Young-diagram inequalities for the SU(3) chain with bond pattern J, J, J′, J′

For each n ∈ ℤ, the sites aₙ, bₙ, cₙ and dₙ have three states (colours), P swaps two sites, and

H = Σₙ [4 [P(aₙ, bₙ) + P(bₙ, cₙ)] + P(cₙ, dₙ) + P(dₙ, aₙ₊₁)].

Bound the ground-state energy per cell, e, in exact rationals.

Bounds and percentage ranges are rounded outwards (lower ends down, upper ends up), but values after ≈ are rounded to the nearest. The gap and percentages come from the printed bounds.

Averaged over n, let x = ⟨P(aₙ, bₙ) + P(bₙ, cₙ)⟩/2 and y = ⟨P(cₙ, dₙ) + P(dₙ, aₙ₊₁)⟩/2, so that e = 8x + 2y. A block here is two groups of sites, with one coupling inside each and one between them. The sum P(A) of all swaps in a group equals Σ(column − row) over the boxes of its Young diagram, which has at most three rows and is written by row lengths. The swaps across are P(A; B) = P(A ∪ B) − P(A) − P(B), and α⊗β → γ gives the diagrams of A, B and A ∪ B. A block's lowest level, averaged over its images under the lattice's symmetries, is a linear inequality on the means, and a linear program combines these.

Single bonds give x ≥ −1 and y ≥ −1, so e ≥ −8 − 2 = −10. Such blocks of three, four, five or six gain nothing in x and y alone.

Bring in the uncoupled p = ⟨P(aₙ, cₙ)⟩, which must cancel in the end:
- P(a₁, b₁, d₁; c₁) is least for [21]⊗[1] → [211], at −2 − 0 = −2, so x + y + p ≥ −2.
- 2P(a₁, c₁; b₁) − P(a₁, c₁) is least for [11]⊗[1] → [111], at 2(−3 + 1) − (−1) = −3, tied with [2]⊗[1] → [21], so 4x − p ≥ −3.
Then e = (8/5)(x + y + p) + (8/5)(4x − p) + (2/5)y ≥ −16/5 − 24/5 − 2/5 = −42/5 = −8.4. An optimal point is x = −4/5, y = −1, p = −1/5.

Bring in the uncoupled q = ⟨P(bₙ, dₙ) + P(dₙ, bₙ₊₁)⟩/2 and r = ⟨P(aₙ, dₙ) + P(dₙ, cₙ₊₁)⟩/2, which must cancel in the end:
- 3P(a₁, b₁, d₁; c₁) − P(a₁, b₁, d₁) is least for [21]⊗[1] → [211], at 3(−2 − 0) − 0 = −6, tied with [3]⊗[1] → [31], so 2x + 3y + 3p − q − r ≥ −6.
- 3P(a₂, b₂, c₂; d₁, d₂) + 5P(a₂, b₂, c₂) is least for [111]⊗[11] → [221], at 3(−2 + 3 + 1) + 5×(−3) = −9, tied with [111]⊗[2] → [311] and [21]⊗[2] → [221], so 10x + 6y + 5p + 6q + 6r ≥ −9.
- 2P(b₁, d₁; c₁) − P(b₁, d₁) is least for [11]⊗[1] → [111], at 2(−3 + 1) − (−1) = −3, tied with [2]⊗[1] → [21], so 2x + 2y − q ≥ −3.
- 2P(a₁, d₁; c₁) − P(a₁, d₁) is least for [11]⊗[1] → [111], at 2(−3 + 1) − (−1) = −3, tied with [2]⊗[1] → [21], so 2y + 2p − r ≥ −3.
Then e = (2/7)(2x + 3y + 3p − q − r) + (8/105)(10x + 6y + 5p + 6q + 6r) + (6/35)(2x + 2y − q) + (166/105)(4x − p) + (6/35)(2y + 2p − r) ≥ −12/7 − 24/35 − 18/35 − 166/35 − 18/35 = −286/35 ≈ −8.1714. An optimal point is x = −31/35, y = −19/35, p = −19/35, q = 1/7, r = 29/35.

All two-group blocks of up to six among seven consecutive sites (ordered a₁, b₁, c₁, d₁, a₂, …), with 15 unknowns, stay at −286/35. The uncoupled p, q and r were picked with hindsight, by trying subsets of the means in this program's certificate.

From above, take products of antisymmetrized blocks. A swap is −1 inside one, and between blocks its mean is the chance of equal colours. Periods of 1, 2 and 3 cells were searched.
- Single sites, repeated every cell: give colour 1 to a₁, c₁ and colour 2 to b₁, d₁. Then x = 0 and y = 0, so e ≤ 0.
- Pairs, repeated every two cells: antisymmetrize b₁c₁ in colours {1, 2} and b₂c₂ in colours {2, 3}; give colour 1 to a₂, d₂ and colour 3 to a₁, d₁. Then x = (2×0 − 2×1)/4 = −1/2 and y = 0, so e ≤ −4.
- Up to three sites, repeated every cell: antisymmetrize a₁b₁c₁ in a singlet; give colour 1 to d₁. Then x = −1 and y = 1/3, so e ≤ −22/3 ≈ −7.3333.

Numerically, weighted clusters of 9 sites certify e ≥ −7.975 (0.4 s for the best cluster tried), and a matrix-product state of bond dimension 32 certifies e ≤ −7.907 (3 s). The gap between the rational bounds −286/35 and −22/3 is 0.838, about 7.5% of the best upper bound's depth below the infinite-temperature energy of 10/3. By the numerical bounds, the rational lower bound's own error is 23 to 32% of that gap.

The matrix-product state has x = −0.9293, y = −0.2365, p = −0.7220, q = 0.2427 and r = 0.6670 (uncertified). Its excess over −286/35, which includes its own error, is the sum of each inequality's slack times its multiplier:

inequality | slack | multiplier | product
2x + 3y + 3p − q − r ≥ −6 | 0.3562 | 2/7 | 0.1018
10x + 6y + 5p + 6q + 6r ≥ −9 | 0.1362 | 8/105 | 0.0104
2x + 2y − q ≥ −3 | 0.4257 | 6/35 | 0.0730
4x − p ≥ −3 | 0.0048 | 166/105 | 0.0076
2y + 2p − r ≥ −3 | 0.4160 | 6/35 | 0.0713

These products, from the rounded means, add up to 0.2641.